Is there a gap in a qutrit chain with the moves 11 ↔ 20 and 12 ↔ 21?

Each site of an infinite chain has the states |0⟩, |1⟩, |2⟩, and H = Σhᵢ, where hᵢ acts on 2 consecutive sites as 3P₁ + 3P₂ + P₃, with orthogonal projectors on
P₁: |11⟩ − 2|20⟩
P₂: 2|12⟩ − |21⟩
P₃: |22⟩
Bound Δ, the infimum of the positive spectrum over all finite defects and domain walls between zero-energy states.

All bounds are rounded outwards (lower ones down, upper ones up). The percentage width comes from the printed bounds.

The moves conserve the count N(1) + 2N(2). Up to period 3, the repeating patterns on which no term acts are 0, 01 and 001.

Upper bounds. H maps a finite defect in such patterns only to other shapes and positions of it, and any positive level among these is at least Δ. A search of hundreds of defects for low levels gave these examples:
- …000 2 000… and …000 11 000… form a closed class, which stays in place. On it 5H = [[12,−6], [−6,3]]. Here there is 1 zero mode, and the next level is 3.
- …000 12 000…, …000 21 000…, …000 111 000… and …000 201 000… form a closed class, which stays in place. On it 5H = [[24,−6,−6,0], [−6,3,0,0], [−6,0,6,−6], [0,0,−6,12]]. Here there is 1 zero mode, and the next level is (15 − 3√17)/5 ≤ 0.5262.
- …000 22 000… belongs to a closed class of 9 shapes, which stays in place. Here the lowest level is at most 0.0544070.

On 3 sites, h₁+h₂ splits the strings on which it acts into connected classes:
011 020 (and 2 more with this spectrum): [[3,−6], [−6,12]]/5, eigenvalues 0, 3
022: 1
111 120 201 210: [[6,−6,−6,0], [−6,24,0,−6], [−6,0,12,0], [0,−6,0,3]]/5, characteristic polynomial x(x − 3)(25x² − 150x + 72), eigenvalues 0, (15 − 3√17)/5, 3, (15 + 3√17)/5
112 121 202 211 220: [[15,−6,−6,0,0], [−6,15,0,−6,0], [−6,0,12,0,0], [0,−6,0,6,−6], [0,0,0,−6,17]]/5, characteristic polynomial 625x⁵ − 8125x⁴ + 37725x³ − 73575x² + 51894x − 5184, eigenvalues 0.119, 1.29, 2.87, 3.93, …
122 212 221: [[17,−6,0], [−6,15,−6], [0,−6,8]]/5, characteristic polynomial 25x³ − 200x² + 439x − 228, eigenvalues 0.754, 2.61, 4.64
222: 2

Lower bounds. Let εₘ be the least nonzero level of m consecutive terms with open ends. Terms more than 1 apart commute, so their products are ≥ 0, and ‖h‖ ≤ 3. Squaring the block and adding its translates, as Knabe did, then gives Δ ≥ (mεₘ − 3)/(m − 1), which no length below makes positive. More flexibly, a semidefinite program makes Σᵢⱼhᵢhⱼ/(m − |i − j|) − γΣhᵢ/m + Y⊗1 − 1⊗Y ≥ 0 on the block, where Y acts on the excited states of m − 1 terms, within each class of strings that they connect. Over all translates Y cancels and only distant products are missing, so H² ≥ γH and Δ ≥ γ.
m | largest matrix | εₘ ≥ | in the class of | unknowns in Y | γ | seconds
2 | 5 | 0.1186 | 112 | 3 | fails (≈ −1.1) | 0.02
3 | 12 | 0.0544 | 1111 | 32 | fails (≈ −0.40) | 0.04
4 | 30 | 0.0544 | 01111 | 223 | 0.0422 | 0.2
5 | 76 | 0.0544 | 001111 | 1479 | 0.0544069 | 1
6 | 196 | 0.0544 | 0001111 | – | not run | 0.2

What mattered at m = 5. Each version of that inequality is limited by a worst block state (uncertified), whose products at distance 0, 1, … add up to about the best γ, in units of its energy. With Y = 0 it has 12, 29, 29, 21, 9% of its energy on successive terms (averaged over degenerate states), whereas Y forces equal shares.
version | % of its energy in the leading parts of h | products by distance | γ
Y = 0 | P₂: 51, P₁: 44, P₃: 5 | 2.907, −3.596, 0.111, ≈0, ≈0 | none
no products beyond distance 1 | P₂: 48, P₁: 45, P₃: 7 | 2.864, −2.952 | none
full | P₃: 38, P₁: 33, P₂: 29 | 2.2472, −2.2402, 0.0474, ≈0, ≈0 | 0.0544069

So 0.0544069 ≤ Δ ≤ 0.0544070, a width of under 0.001% of the upper bound.